Barta bounds for the 4fφ level of LiH³⁺ at R = 6

An electron in ℝ³ has H = −½Δ − 3/r_A − 1/r_B in atomic units, with A and B fixed 6 apart. With ξ = (r_A+r_B)/6 and η = (r_B−r_A)/6, 4fφ is ρ³e^(3iφ)f(ξ)g(η), in cylindrical ρ and φ, where f has no node and g has no node. We enclose its energy E without any integral.

Bounds are rounded outwards (lower ones down, upper ones up). Gaps come from the printed bounds.

The atomic ψ = ρ³e^(3iφ)exp(−(3/4)r_A) has Hψ/ψ = −9/32 − 1/r_B, which has no floor. With both cusps, ρ³e^(3iφ)exp(−(3/4)r_A − (1/4)r_B) has Hψ/ψ = −5/16 − (3/16)cos θ, where AB subtends θ at the electron, so −1/2 ≤ E ≤ −1/8.

For E = −(1/18)p², 2r_Ar_B(H−E) acts on fg as the sum of
X = −(ξ²−1)∂² − 8ξ∂ + p²(ξ²−1) − 24ξ and Y = −(1−η²)∂² + 8η∂ + p²(1−η²) − 12η.
X's lowest eigenvalue α and Y's lowest β grow with p and cancel at 4fφ, so α + β ≥ 0 at some p proves E ≥ −(1/18)p². By Barta's inequality they lie within the ranges of Xf/f and Yg/g for positive trial functions.

From below, take p = 2.74, t = (ξ−1)/(ξ+1) in [0,1), and f = (ξ+1)^(0.38) e^(−2.74ξ)h(t). Then Xf/f has the term (5.48×4.38 − 24)ξ ≥ 0.0024, and the rest is −3.6024 − 1.2844t − [t(1−t)²h″ + (4 − 12.2t − 2.76t²)h′]/h. Put h = exp(∫v dt) with v = 0.09. That makes the rest
−3.9624 − 0.1945t + 0.2646t² − 0.0081t³,
whose turning and end values are −3.9624 at t = 0, −3.9986 at 0.37 and −3.9004 at 1. Adding the ξ term's 0.0024, α ≥ −3.997.
Put g = exp(∫v dη) with v = 1.59 + 0.59η. Then Yg/g = 7.5076 − 12η − 7.5076η² − (1−η²)(3.1181 + 1.8762η + 0.3481η²) + 8η(1.59 + 0.59η)
= 4.3895 − 1.1562η − 0.0176η² + 1.8762η³ + 0.3481η⁴,
whose turning and end values are 4.0000 at η = −1, 4.7514 at −0.48, 4.0501 at 0.43 and 5.4400 at 1. So β ≥ 4.000, α + β ≥ 0.003, and E ≥ −(1/18)(2.74)² ≥ −0.4171. Here and below, coefficients are shown rounded, but each step and value uses the exact ones.

From above, take p = 2.71, and f = (ξ+1)^(0.42) e^(−2.71ξ)h(t). Then Xf/f has the term (5.42×4.42 − 24)ξ ≤ −0.0436, and the rest is −3.9564 − 1.4364t − [t(1−t)²h″ + (4 − 12t − 2.84t²)h′]/h. Put h = exp(∫v dt) with v = 0.1. That makes the rest
−4.3564 − 0.2464t + 0.304t² − 0.01t³,
whose turning and end values are −4.3564 at t = 0, −4.4070 at 0.41 and −4.3088 at 1. Adding the ξ term's −0.0436, α ≤ −4.352.
Put g = exp(∫v dη) with v = 1.72 + 0.3η. Then Yg/g = 7.3441 − 12η − 7.3441η² − (1−η²)(3.2584 + 1.032η + 0.09η²) + 8η(1.72 + 0.3η)
= 4.0857 + 0.728η − 1.7757η² + 1.032η³ + 0.09η⁴,
whose turning and end values are 0.6400 at η = −1, 4.1736 at 0.27, 4.0962 at 0.77 and 4.1600 at 1. So β ≤ 4.174, α + β ≤ −0.178, and E ≤ −(1/18)(2.71)² ≤ −0.4080.

At p = 2.74, α's floor −3.997 becomes −4.89 without the coefficient 0.09. At p = 2.74, β's floor 4.000 becomes −7.28 without the coefficient 1.59 and −0.72 without the coefficient 0.59. Without (ξ+1)^(0.38), Xf/f would fall like −2.08ξ and give no bound.

Tuning p and the polynomials in the two exponents, of the listed degrees in t and η, gives these bounds on E. It starts from a fit to the finite-difference results below. The slack is how far the floors lie under α and β at the true p.
degrees | lower | upper | gap/(−E) | slack under α, β | time
0, 0 | −0.891 | −0.271 | 150% | 0.9, 16 | 4 ms
0, 1 | −0.501 | −0.401 | 24% | 0.9, 4 | 30 ms
1, 2 | −0.4163 | −0.4117 | 1.1% | 0.003, 0.2 | 80 ms
1, 3 | −0.4140 | −0.4127 | 0.31% | 0.003, 0.02 | 90 ms
2, 4 | −0.413575 | −0.413559 | 0.0039% | 0.0003, 0.0001 | 0.1 s
3, 6 | −0.4135689 | −0.4135674 | 0.00036% | 1×10⁻⁶, 3×10⁻⁵ | 0.1 s
4, 8 | −0.413568375 | −0.413568350 | 6.0×10⁻⁶% | <10⁻⁶, <10⁻⁶ | 0.2 s

Finite differences, uncertified, give E ≈ −0.413568 and α = −β ≈ −4.181. At degree 2, the best Yg/g touches its floor at −1.00 (weight 0.07) and 0.44 (weight 0.93), the weights being the Lagrange multipliers of the search for the highest floor. As a distribution these have ⟨η⟩ = 0.34 and ⟨η²⟩ = 0.25, against the true 0.35 and 0.21.